An infinite doubly bridged ribbon of BaH₂, with a cell of 7 bohr and model ions

The chain runs along x with period a = 7 bohr, and each cell holds Ba at (0, 0, 0) and H at ±(1/2, 3.4, 0), given as (x/a, y, z) with y and z in bohr. The atoms are clamped model ions, with Z = 2, r_c = 2.25 for Ba, and Z = 1, r_c = 0 for H (a bare nucleus). They repel as point charges, and attract an electron by −Z[erf(2r/r_c + 2) + erf(2r/r_c − 2)]/2r. Electrons, N = 4 per cell, move in all of three-dimensional space with kinetic energy p²/2 and repulsion 1/r (atomic units). Bound the ground-state energy per cell, e, in the limit of long periodic supercells.

Bounds are rounded outwards (lower ones down, upper ones up). Gaps and percentages come from the printed numbers.

From below. Replace the repulsion by erf(r/s)/r with s = 2.7, which is smaller and has a positive Fourier transform. Its energy then lies above its tangent at any reference charge (Onsager). Neutralize each ion by Gaussian clouds ∝ exp(−r²/w²), with the charges Ba 2 (w = 3.8); H 0.8 (w = 0.62) + 0.2 (w = 1.1). The electrons become independent, and a cloud of charge q adds q erf(r/√(w² + s²))/r to its ion's potential, which makes it short-ranged:

r | 0.8 | 2 | 3 | 5 | 8
Ba | 0.39 | 0.079 | −0.13 | −0.052 | −0.0038
H | −0.86 | −0.16 | −0.043 | −0.0023 | ≈ 0

The constants per cell are −N/(s√π) = −0.8358 for the electrons' self-energy, −0.7653 for the clouds', and 0.2940 from the leftover repulsions Σqq′ erfc(d/√(w² + w′² + s²))/d between sites at distance d. They come from these pairs, at unrounded d:

pair | d | number per cell | energy
Ba–H | 4.880 | 4 | 0.2357
H–H | 6.800 | 1 | 0.0001
Ba–Ba | 7.000 | 1 | 0.0570
H–H | 7.000 | 2 | 0.0002
others | – | – | 0.0010

Neumann walls can only lower the levels, so cut space at a centred tube of cross-section 18 × 11. Outside it the potential exceeds −0.044, so nothing there lies below the Fermi level, −0.244. Each screened ion's potential is negative from the walls on, so adding its mirror images lowers the potential inside and makes it periodic. Those bands are certified with 4378 cosine and plane waves, where a Schur complement for the others costs 0.061, and on 34 k-points, where concavity in k costs 0.00035. With both allowances they sum to at least −1.0571, and the occupied ones, with all but the farthest waves' part of that complement, are:

band | parity | near k = 0 | sampled range | electrons | energy
1 | even in y, even in z | −0.276 | −0.276 to −0.258 | 2 | −0.5345
2 | odd in y, even in z | −0.260 | −0.260 to −0.244 | 2 | −0.5045
The energies total −1.0390. Concavity, the farthest waves and rounding take off another 0.0181.

From above. Take Bloch orbitals that vanish on the walls (3864 waves, periodic parts frozen around each of 12 k-points). Confining the electric field to the tube can only raise its energy (Thomson), which bounds the electrostatics by an Ewald sum over mirror images, whose cores only repel. The freezing damps exchange at separation r by no more than a factor 1 − (r/46)², and what lies beyond is negative and dropped.

trial state | kinetic | ions and Hartree ≤ | exchange ≤ | e ≤ | time
unpolarized | 1.1903 | −1.8936 | −0.9314 | −1.634 | 14 s

The lower bound depends on the clouds as follows, each with its own s. The sums list the three constants in the order above, and gaps are relative to the trial state's exchange energy.

clouds | s | constants + bands | e ≥ | gap to −1.634, over 0.9314 | time
points (w = 0) | 3.7 | −0.6099 − 0.9149 + 0.1098 − 1.1215 | −2.537 | 97% | 21 s
Ba 2 (w = 3.8); H 1 (w = 0.82) | 2.7 | −0.8358 − 0.7592 + 0.2958 − 1.0667 | −2.366 | 79% | 21 s
Ba 2 (w = 3.8); H 0.8 (w = 0.62) + 0.2 (w = 1.1) | 2.7 | −0.8358 − 0.7653 + 0.2940 − 1.0571 | −2.365 | 78% | 20 s

At fixed clouds, s trades two losses, measured here in the best trial state: the dropped repulsion erfc(r/s)/r, mirror images included, and the energy of the density's fluctuations about its mean.

s | dropped repulsion | fluctuations | constants + bands | e ≥
1.2 | 0.117 | 1.07 | −1.8806 − 1.1260 + 0.1868 − 0.1671 | −2.987
1.9 | 0.227 | 0.478 | −1.1878 − 0.9177 + 0.2271 − 0.5704 | −2.449
2.7 | 0.351 | 0.234 | −0.8358 − 0.7653 + 0.2940 − 1.0571 | −2.365
3.4 | 0.459 | 0.139 | −0.6638 − 0.6722 + 0.3691 − 1.4362 | −2.404
4.1 | 0.572 | 0.0892 | −0.5504 − 0.6006 + 0.4584 − 1.7914 | −2.484

The walls can also be moved in. The spreads are the electrons' uncertified rms y and z.

tube | potential outside ≥ | e ≥ (Neumann) | spread | e ≤ (Dirichlet) | spread
14 × 7 | −0.25 | −2.471 | 3.40, 1.21 | −1.521 | 3.21, 1.06
16 × 9 | −0.11 | −2.383 | 3.40, 1.14 | −1.609 | 3.27, 1.23
18 × 11 | −0.044 | −2.365 | 3.40, 1.10 | −1.634 | 3.31, 1.35

So −2.365 ≤ e ≤ −1.634, a gap of 0.183 per electron. Per cell it is 78% of the trial exchange energy and 45% of the upper bound's size. Narrowing the tube to 14 × 7 costs 0.106 below and 0.113 above. At s = 2.7 the two losses make up 48.0% and 32.0% of the gap, and the band sum's allowances 8.4%, which leaves 11.6% for the rest.